A Schur complement for hard-core bosons on a ring of eight sites

The bonds ⟨ij⟩ are 1–2, 1–8, 2–3, 3–4, 4–5, 5–6, 6–7, 7–8. N bosons, at most one to a site, have H = Σ [V nᵢnⱼ − t(bᵢ†bⱼ + bⱼ†bᵢ)]. Enclose the lowest eigenvalue E₀ for
  (a) N = 5; t = 1; V = 1
  (b) N = 5; t = 3; V = 8
  (c) N = 5; t = 2; V = 1

Bounds, including intermediate ones, are rounded outwards (lower ones down, upper ones up). Percentages come from the rounded numbers as printed.

(a) No off-diagonal element is positive, so by Perron–Frobenius some ground state is nonnegative and has every symmetry. Up to the site permutations (1 2 3 4 5 6 7 8) and (1 3)(4 8)(5 7), the amplitudes (with their weights) are ψ₁ on 11111000 (8), ψ₂ on 11110100 (16), ψ₃ on 11101100 (16), ψ₄ on 11101010 (8), ψ₅ on 11011010 (8). The weight w counts the configurations that share an amplitude. H is symmetric for the squared norm Σ wψ², and ⟨H⟩ = Σ wψ(Hψ)/Σ wψ². On the amplitudes, H acts as
  (Hψ)₁ = 4ψ₁ − 2ψ₂
  (Hψ)₂ = −ψ₁ + 2ψ₂ − ψ₃ − ψ₄
  (Hψ)₃ = −ψ₂ + 2ψ₃ − ψ₄ − ψ₅
  (Hψ)₄ = −2ψ₂ − 2ψ₃ + 2ψ₄ − 2ψ₅
  (Hψ)₅ = −2ψ₃ − 2ψ₄

Single out ψ₅, which has the lowest diagonal entry. Call its index a, and write Hₐₖ for the coefficient of ψₖ in (Hψ)ₐ. The block Q of the other amplitudes has no positive off-diagonal element. So for any positive vector u, it exceeds the diagonal matrix of the ratios dₖ = (Qu)ₖ/uₖ by a sum of squares. Eliminating those amplitudes then proves H ≥ E, if E is below every dₖ and Σₖ HₐₖHₖₐ/(dₖ − E) ≤ Hₐₐ − E. With u = (1, …, 1) the ratios are 2, −1, 0, −2, and E = −3.5 passes:
  2/(0 + 3.5) + 4/(−2 + 3.5) ≤ 3.2381 ≤ 3.5.

With u = (4, 11, 16, 27) the ratios are −3/2, −25/11, −3/8, 0, and E = −2.52 passes:
  2/(−3/8 + 2.52) + 4/(0 + 2.52) ≤ 2.5198 ≤ 2.52.

For an upper bound, ψ = (1, 3, 5, 8, 10) has Hψ = (−2, −8, −11, −20, −26) and ⟨H⟩ = (−16 − 384 − 880 − 1280 − 2080)/(8 + 144 + 400 + 512 + 800) = −580/233 ≤ −2.4892. Second-order perturbation theory, Hₐₐ − Σₖ HₐₖHₖₐ/(Hₖₖ − Hₐₐ), gives −1 − 2 = −3, provably too low.

Hence −2.52 ≤ E₀ ≤ −2.4892, a gap of 0.69% of the trial energy's depth below the best unsymmetrized configuration (at 2). Numerically (uncertified) E₀ ≈ −2.4940, so the lower bound has 84% of the slack.

(b) Now
  (Hψ)₁ = 32ψ₁ − 6ψ₂
  (Hψ)₂ = −3ψ₁ + 21ψ₂ − 3ψ₃ − 3ψ₄
  (Hψ)₃ = −3ψ₂ + 21ψ₃ − 3ψ₄ − 3ψ₅
  (Hψ)₄ = −6ψ₂ − 6ψ₃ + 16ψ₄ − 6ψ₅
  (Hψ)₅ = −6ψ₃ − 6ψ₄ + 10ψ₅

Single out ψ₅. With u = (1, …, 1) the ratios are 26, 12, 15, 4, and E = −0.12 passes:
  18/(15 + 0.12) + 36/(4 + 0.12) ≤ 9.9284 ≤ 10 + 0.12 = 10.12.

With u = (1, 2, 3, 6) the ratios are 20, 6, 13, 11, and E = 3.39 passes:
  18/(13 − 3.39) + 36/(11 − 3.39) ≤ 6.6037 ≤ 10 − 3.39 = 6.61.

For an upper bound, ψ = (1, 3, 5, 11, 15) has Hψ = (14, 12, 18, 38, 54) and ⟨H⟩ = (112 + 576 + 1440 + 3344 + 6480)/(8 + 144 + 400 + 968 + 1800) = 18/5 = 3.6. Second-order perturbation theory gives 10 − 18/11 − 6 ≈ 2.364, provably too low.

Hence 3.39 ≤ E₀ ≤ 3.6, a gap of 1.7% of the trial energy's depth below the best unsymmetrized configuration (at 16). Numerically E₀ ≈ 3.5891, so the lower bound has 95% of the slack.

(c) Now
  (Hψ)₁ = 4ψ₁ − 4ψ₂
  (Hψ)₂ = −2ψ₁ + ψ₂ − 2ψ₃ − 2ψ₄
  (Hψ)₃ = −2ψ₂ + ψ₃ − 2ψ₄ − 2ψ₅
  (Hψ)₄ = −4ψ₂ − 4ψ₃ + 2ψ₄ − 4ψ₅
  (Hψ)₅ = −4ψ₃ − 4ψ₄ − 2ψ₅

Single out ψ₅. With u = (1, …, 1) the ratios are 0, −5, −3, −6, and E = −8.9 passes:
  8/(−3 + 8.9) + 16/(−6 + 8.9) ≤ 6.8732 ≤ −2 + 8.9 = 6.9.

With u = (5, 14, 20, 31) the ratios are −36/5, −7, −7/2, −74/31, and E = −7.33 passes:
  8/(−7/2 + 7.33) + 16/(−74/31 + 7.33) ≤ 5.3258 ≤ −2 + 7.33 = 5.33.

For an upper bound, ψ = (1, 4, 6, 9, 11) has Hψ = (−12, −28, −42, −66, −82) and ⟨H⟩ = (−96 − 1792 − 4032 − 4752 − 7216)/(8 + 256 + 576 + 648 + 968) = −2236/307 ≤ −7.2833. Second-order perturbation theory gives −2 − 8/3 − 4 ≈ −8.667, provably too low.

Hence −7.33 ≤ E₀ ≤ −7.2833, a gap of 0.50% of the trial energy's depth below the best unsymmetrized configuration (at 2). Numerically E₀ ≈ −7.2933, so the lower bound has 79% of the slack.